Bottom of the lowest band, from local energies, in a rectangular lattice with plane group p2gg

A particle in the infinite continuum has H = −∇² + V, where

V = −0.2 C₁ − 0.3 C₂ − 0.3 C₃
C₁ = cos x cos y
C₂ = cos 2y
C₃ = sin 2x sin y

The coordinates are the phases bᵢ·r of the cell's reciprocal basis, so ∇² = ∂x² + 0.5∂y², with energies in units of ħ²b₁²/2m. Reciprocal vectors G = (h, j) have integer entries, and |G|² = h² + 0.5j². Bound the least energy E₀, which is measured from V's mean.

Bounds are rounded outwards (lower ones down, upper ones up). Percentages come from the printed numbers.

Term by term V ≥ −(0.2×1 + 0.3×1 + 0.3×1) = −0.8, and subdividing the cell proves V ≥ v = −0.502. To improve on E₀ ≥ −0.502, write H = (∇ + ∇S)†·(∇ + ∇S) + ε, with S real and periodic. Here ε = V + ∇²S − |∇S|² is the local energy of exp(−S). The first term is nonnegative and annihilates exp(−S), so min ε ≤ E₀ ≤ max ε (Barta).

Build S from C₁, C₂ and C₃. Each symmetrized wave C below has −∇²C = tC, so its coefficient in ∇Cᵢ·∇Cⱼ is that in CᵢCⱼ times (tᵢ + tⱼ − t)/2.

wave | t | size at most
C₁ | 1.5 | 1
C₂ | 2 | 1
C₃ | 4.5 | 1
C₄ = sin x sin 2y | 3 | 1
C₅ = cos 2x | 4 | 1
C₆ = cos x cos 3y | 5.5 | 1
C₇ = cos 2x cos 2y | 6 | 1
C₈ = cos 4y | 8 | 1
C₉ = sin 2x sin 3y | 8.5 | 1
C₁₀ = sin 3x sin 2y | 11 | 1
C₁₁ = cos 4x | 16 | 1
C₁₂ = cos 4x cos 2y | 18 | 1

C₁² = 1/4 + (1/4) C₂ + (1/4) C₅ + (1/4) C₇, so |∇C₁|² = 3/8 + (1/8) C₂ − (1/8) C₅ − (3/8) C₇
C₁C₂ = (1/2) C₁ + (1/2) C₆, so ∇C₁·∇C₂ = (1/2) C₁ − (1/2) C₆
C₁C₃ = (1/4) C₄ + (1/4) C₁₀, so ∇C₁·∇C₃ = (3/8) C₄ − (5/8) C₁₀
C₂² = 1/2 + (1/2) C₈, so |∇C₂|² = 1 − C₈
C₂C₃ = −(1/2) C₃ + (1/2) C₉, so ∇C₂·∇C₃ = −(1/2) C₃ − (1/2) C₉
C₃² = 1/4 − (1/4) C₂ − (1/4) C₁₁ + (1/4) C₁₂, so |∇C₃|² = 9/8 − (7/8) C₂ + (7/8) C₁₁ − (9/8) C₁₂

For S = s₁C₁ + s₂C₂ + s₃C₃, ε has mean −0.375 s₁² − s₂² − 1.125 s₃², and its terms include C₁ times −0.2 − 1.5 s₁ − s₁s₂, C₂ times −0.3 − 2 s₂ − 0.125 s₁² + 0.875 s₃² and C₃ times −0.3 − 4.5 s₃ + s₂s₃.

The coefficients −2/15, −0.15 and −1/15 would make ∇²S cancel V. Tuned for a term-by-term estimate, S = −0.15 C₁ − 0.15 C₂ − 0.064 C₃ gives
ε = −0.0355455 + 0.0025 C₁ + 0.0007715 C₂ − 0.0024 C₃ − 0.0072 C₄ + 0.0028125 C₅ + 0.0225 C₆ + 0.0084375 C₇ + 0.0225 C₈ + 0.0096 C₉ + 0.012 C₁₀ − 0.003584 C₁₁ + 0.004608 C₁₂.
The waves add up to at most 0.09892 in size, so E₀ ≥ −0.1345.

Tuned for the true minimum, S = −0.14 C₁ − 0.14 C₂ − 0.062 C₃ gives
ε = −0.0312745 − 0.0096 C₁ − 0.0190865 C₂ − 0.01232 C₃ − 0.00651 C₄ + 0.00245 C₅ + 0.0196 C₆ + 0.00735 C₇ + 0.0196 C₈ + 0.00868 C₉ + 0.01085 C₁₀ − 0.0033635 C₁₁ + 0.0043245 C₁₂.
Subdivision proves −0.0775 ≤ ε ≤ 0.040 everywhere.

Since min ε is concave in S, it can be maximized numerically, and then proved by subdivision. The listed waves join S in order of their terms' sizes in the last ε above. The shortfall is measured from the upper end of −0.03472482 ≤ E₀ ≤ −0.03472480, which Ritz's method and a Schur complement give in 441 fully symmetric functions (the ground state is positive, so it has that symmetry).

waves in S | rounded coefficients of C₁, C₂, C₃ | E₀ ≥ | relative shortfall | time
C₁, C₂ and C₃ | −0.13, −0.14, −0.062 | −0.0764 | 120% | 57 ms
+ C₆, C₈ | −0.14, −0.15, −0.063 | −0.0537 | 55% | 46 ms
+ C₇, C₉, C₁₀ | −0.15, −0.15, −0.064 | −0.0434 | 25% | 67 ms
+ C₄, C₅, C₁₁, C₁₂ | −0.15, −0.15, −0.064 | −0.0377 | 8.6% | 68 ms
+ 12 more from the previous row's ε | −0.15, −0.15, −0.064 | −0.03503 | 0.88% | 0.3 s
+ 24 more from the previous row's ε | −0.15, −0.15, −0.064 | −0.0347345 | 0.028% | 0.8 s

Second-order perturbation theory gives −0.2²×(1/4)/1.5 − 0.3²×(1/2)/2 − 0.3²×(1/4)/4.5 ≈ −0.03417, which is provably too high, by about 1.6% of |E₀|.

Scale V by λ, and compare the first row's bound and relative shortfall with those of the Schur complement on the 6 functions of least t, which lowers λV among the rest to a floor proved afresh for each λ. Barta's bounds use the unrounded coefficients.

λ | E₀ at most | floor of λV | rounded coefficients in S | Barta | Schur
0.25 | −0.0021464653 | −0.126 | −0.034, −0.037, −0.016 | −0.00506 (136%) | −0.0021464751 (0.00046%)
1 | −0.03472480 | −0.502 | −0.13, −0.14, −0.062 | −0.0764 (120%) | −0.034736 (0.032%)
4 | −0.532 | −2.01 | −0.40, −0.36, −0.19 | −0.802 (51%) | −0.543 (2.1%)
16 | −4.74 | −8.03 | −0.93, −0.78, −0.52 | −5.21 (9.9%) | −5.92 (25%)

Barta's bound is the higher only at λ = 16.